Rabi model: lowest level of a sector

A doublet (σz = ±1, σ₊ = σ₋† = |↑⟩⟨↓|) couples to an untruncated oscillator a. In units of a's quantum,
H = a†a + σz + 0.8(a + a†)(σ₊ + σ₋).
Enclose the lowest energy E among the states that H connects to |0,↓⟩ (no quanta).

Bounds, which may include a small safety margin, are rounded outwards (lower ones down, upper ones up). Gaps, misses and percentage errors come from the printed numbers.

aσ₊ annihilates |0,↓⟩, and a†σ₊ and a†σ₋ alternately generate |0,↓⟩, |1,↑⟩, |2,↓⟩, |3,↑⟩, |4,↓⟩, …. In this chain d(n) = ⟨n|H|n⟩ and β(n) = ⟨n−1|H|n⟩², counting sites from 0.
|2j,↓⟩: d(2j) = 2j − 1, β(2j) = 0.64(2j).
|2j+1,↑⟩: d(2j+1) = (2j+1) + 1 = 2j + 2, β(2j+1) = 0.64(2j+1).
Thus d = −1, 2, 1, 4, 3, 6, 5, 8, … and β = 0, 0.64, 1.28, 1.92, 2.56, 3.2, 3.84, 4.48, ….

For any weight q > 0, a link can lower the energy by at most qψ(n)² + (β/q)ψ(n−1)², by a completed square. So H ≥ diag R, with R(n) = d(n) − q(n) − β(n+1)/q(n+1) and q(0) = 0. The weights q(2j) = 2j and q(2j+1) = 2j+1 give
R(2j) = 2j − 1 − 2j − 0.64 = −1.64,
R(2j+1) = 2j + 2 − (2j+1) − 0.64 = 0.36.
So R = −1.64, 0.36, −1.64, 0.36, −1.64, … and E ≥ R(0) = −1.64.

Now keep sites 0 to 5 exact. For the tail, q(2j) = 0.8(2j) and q(2j+1) = 0.8(2j+1) give
R(2j) = 2j − 1 − 0.8(2j) − 0.8 = 0.4j − 1.8,
R(2j+1) = 2j + 2 − 0.8(2j+1) − 0.8 = 0.4j + 0.4.
Beyond site 5, R(n) ≥ R(6) = −0.6 ≥ x = −1.251, so there the pivots of H − x, eliminated inwards by p(n) = d(n) − x − β(n+1)/p(n+1), are at least q(n). From q(6) = 4.8, rounding down:
p(5): 7.251 − 3.84/4.8 → 6.451
p(4): 4.251 − 3.2/6.451 → 3.7549
p(3): 5.251 − 2.56/3.7549 → 4.5692
p(2): 2.251 − 1.92/4.5692 → 1.8307
p(1): 3.251 − 1.28/1.8307 → 2.5518
p(0): 0.251 − 0.64/2.5518 → 0.0001
All are positive, so E ≥ −1.251. The state ψ = (200, −63, 39, −12, 5, −1) has Σψ² = 45660 and Σdψ² = −40000 + 7938 + 1521 + 576 + 75 + 6 = −29884, and the links subtract 2(12600√0.64 + 2457√1.28 + 468√1.92 + 60√2.56 + 5√3.2) ≥ 27226.4, so ⟨H⟩ ≤ (−29884 − 27226.4)/45660 ≤ −1.2507.

The coupling lowers the level by S = d(0) − E ≈ 0.251. Each row is a separate certificate, whose pivots keep more digits than the worked ones.
last site kept | lower (pivots) | upper (chain cut there) | gap/S | time
1 | −1.40 (tail) | −1.19 | 0.84 | 3 ms
2 | −1.268 | −1.239 | 0.12 | 3 ms
3 | −1.2512 | −1.2490 | 0.0088 | 2 ms
5 | −1.250824 | −1.250793 | 1.2e-4 | 4 ms
6 | −1.2508191 | −1.2508154 | 1.5e-5 | 4 ms
8 | −1.250817708 | −1.250817688 | 8.0e-8 | 3 ms
(tail): set by the least R further out.

The bound −1.64 misses by 155% of S, of which 46% is ⟨R⟩ − R(0) and 54% the dropped squares. Uncertified, ⟨a†a⟩ ≈ 0.164 and ⟨σz⟩ ≈ −0.821.

Second-order perturbation theory about site 0 gives −1 − 0.64/3 ≈ −1.21333, which is too high by 15% of S. Fourth order adds (0.64/3²)(0.64/3 − 1.28/2) ≈ −0.03034, and the sum, −1.24367, is too high by 2.8% of S. Without the odd links (rotating-wave approximation) the lowest level is the unpaired |0,↓⟩, at −1, which is too high by 100% of S.

With the couplings scaled by λ, new round weights, and the miss and S taken from each row's upper bound:
λ | bound from the least R | E | its miss/S
0.25 | −1.0400 | [−1.0135, −1.0134] | 199%
0.5 | −1.1600 | [−1.0554, −1.0553] | 189%
1.5 | −2.440 | [−1.722, −1.721] | 100%
2 | −3.560 | [−2.678, −2.677] | 53%
3 | −6.760 | [−5.806, −5.805] | 20%